A particle in a polyiamond of 19 triangles

·· ·· ·· ·· ·· ▲A ▼B ▲C ·· ··
·· ·· ·· ·· ▲D ▼E ▲F ▼G ▲H ··
·· ·· ·· ▲I ▼J ▲K ▼L ▲M ▼N ▲O
▲P ▼Q ▲R ▼S ·· ·· ·· ·· ·· ··

These equilateral triangles of side 1 are joined along their common edges. Bound the lowest eigenvalue λ₁ of the continuum −∇² with hard walls. How fast do the bounds converge?

Bounds are rounded outwards (lower ones down, upper ones up), and the tabulated levels μ are rounded down. Gaps and errors come from the printed numbers.

The area is 19√3/4, so Faber–Krahn gives λ₁ ≥ 2.208. Along the three lattice directions, chord lengths ℓ are at most (4, 3, 3) in E and L; (3, 3, 3) in F and G; (4, 4, 2) in J. Each chord costs at least π²/ℓ², |∇ψ|² is 2/3 of the three squared derivatives' sum, and no triangle, listed or not, has a smaller Σ1/ℓ² than the first, so λ₁ ≥ (2π²/3)(1/16 + 1/9 + 1/9) ≥ 1.873.

Crouzeix–Raviart functions are linear on each triangle and match only at edge midpoints. Their lowest level μ obeys μu = 16u − 4s, where s sums u over the other edges of an edge's two triangles. By Collatz–Wielandt, the largest s/u for any positive u on the 21 inner edges bounds μ from below:

edge | u | s | s/u ≤
AB | 22 | 49 + 22 = 71 | 3.228
AE | 49 | 22 + 52 + 84 = 158 | 3.225
BC | 22 | 22 + 49 = 71 | 3.228
CG | 49 | 22 + 84 + 52 = 158 | 3.225
DE | 52 | 49 + 35 + 84 = 168 | 3.231
DJ | 35 | 52 + 25 + 36 = 113 | 3.229
EF | 84 | 49 + 52 + 84 + 86 = 271 | 3.227
FG | 84 | 49 + 84 + 86 + 52 = 271 | 3.227
FL | 86 | 84 + 84 + 55 + 55 = 278 | 3.233
GH | 52 | 49 + 84 + 34 = 167 | 3.212
HN | 34 | 52 + 35 + 22 = 109 | 3.206
IJ | 25 | 35 + 9 + 36 = 80 | 3.200
IS | 9 | 25 + 4 = 29 | 3.223
JK | 36 | 35 + 25 + 55 = 115 | 3.195
KL | 55 | 86 + 36 + 55 = 177 | 3.219
LM | 55 | 86 + 55 + 35 = 176 | 3.200
MN | 35 | 34 + 55 + 22 = 111 | 3.172
NO | 22 | 34 + 35 = 69 | 3.137
PQ | 1 | 2 | 2.000
QR | 2 | 1 + 4 = 5 | 2.500
RS | 4 | 9 + 2 = 11 | 2.750

So μ ≥ 16 − 4×139/43 = 132/43, from FL. Liu's bound 1/λ₁ ≤ 1/μ + (0.1893h)² allows for what such functions miss on triangles of side h. With h = 1 it gives λ₁ ≥ 2.765. From above, take a continuous piecewise linear ψ with these values on the lattice with h = 1/2, where dots lie on the wall:

                         ·   ·   ·
                       ·   7   7   ·
                     ·  11  15  11   ·
                   ·  11  19  19  11   ·
                 ·   8  16  19  16   8   ·
               ·   3   8  11  11   8   3   ·
     ·   ·   ·   1   ·   ·   ·   ·   ·   ·   ·
   ·   0   0   0   ·
 ·   ·   ·   ·   ·

With Σψ² = 2919 and Σψψ′ = 7024 over neighbouring pairs, λ₁ ≤ 32(8757 − 7024)/(8757 + 7024) ≤ 3.515. On finer meshes, the same two methods give:

h | edges | μ | lower | upper | gap/upper | time
1/2 | 99 | 3.2731 | 3.1798 | 3.5090 | 9.4% | 8 ms
1/4 | 426 | 3.316018 | 3.29157 | 3.37724 | 2.5% | 10 ms
1/8 | 1764 | 3.32773 | 3.32154 | 3.34366 | 0.66% | 30 ms
1/16 | 7176 | 3.3308965 | 3.329344 | 3.335069 | 0.17% | 0.2 s (also bounding λ₂ to λ₅)

Given λ₂ ≥ 7.56 from the last mesh, Lehmann–Goerisch with 1253 quartic functions narrows this to 3.3320789 ≤ λ₁ ≤ 3.3320821.

Against λ₁ ≈ 3.332081, halving h divides the lower bound's error by 3.76, 3.84 and 3.85 in turn, and the upper bound's by 3.92, 3.90 and 3.88. The widest corners are 240°, where ψ grows as r^(3/4), so the factor should tend to 2^(3/2) = 2.83 rather than 4.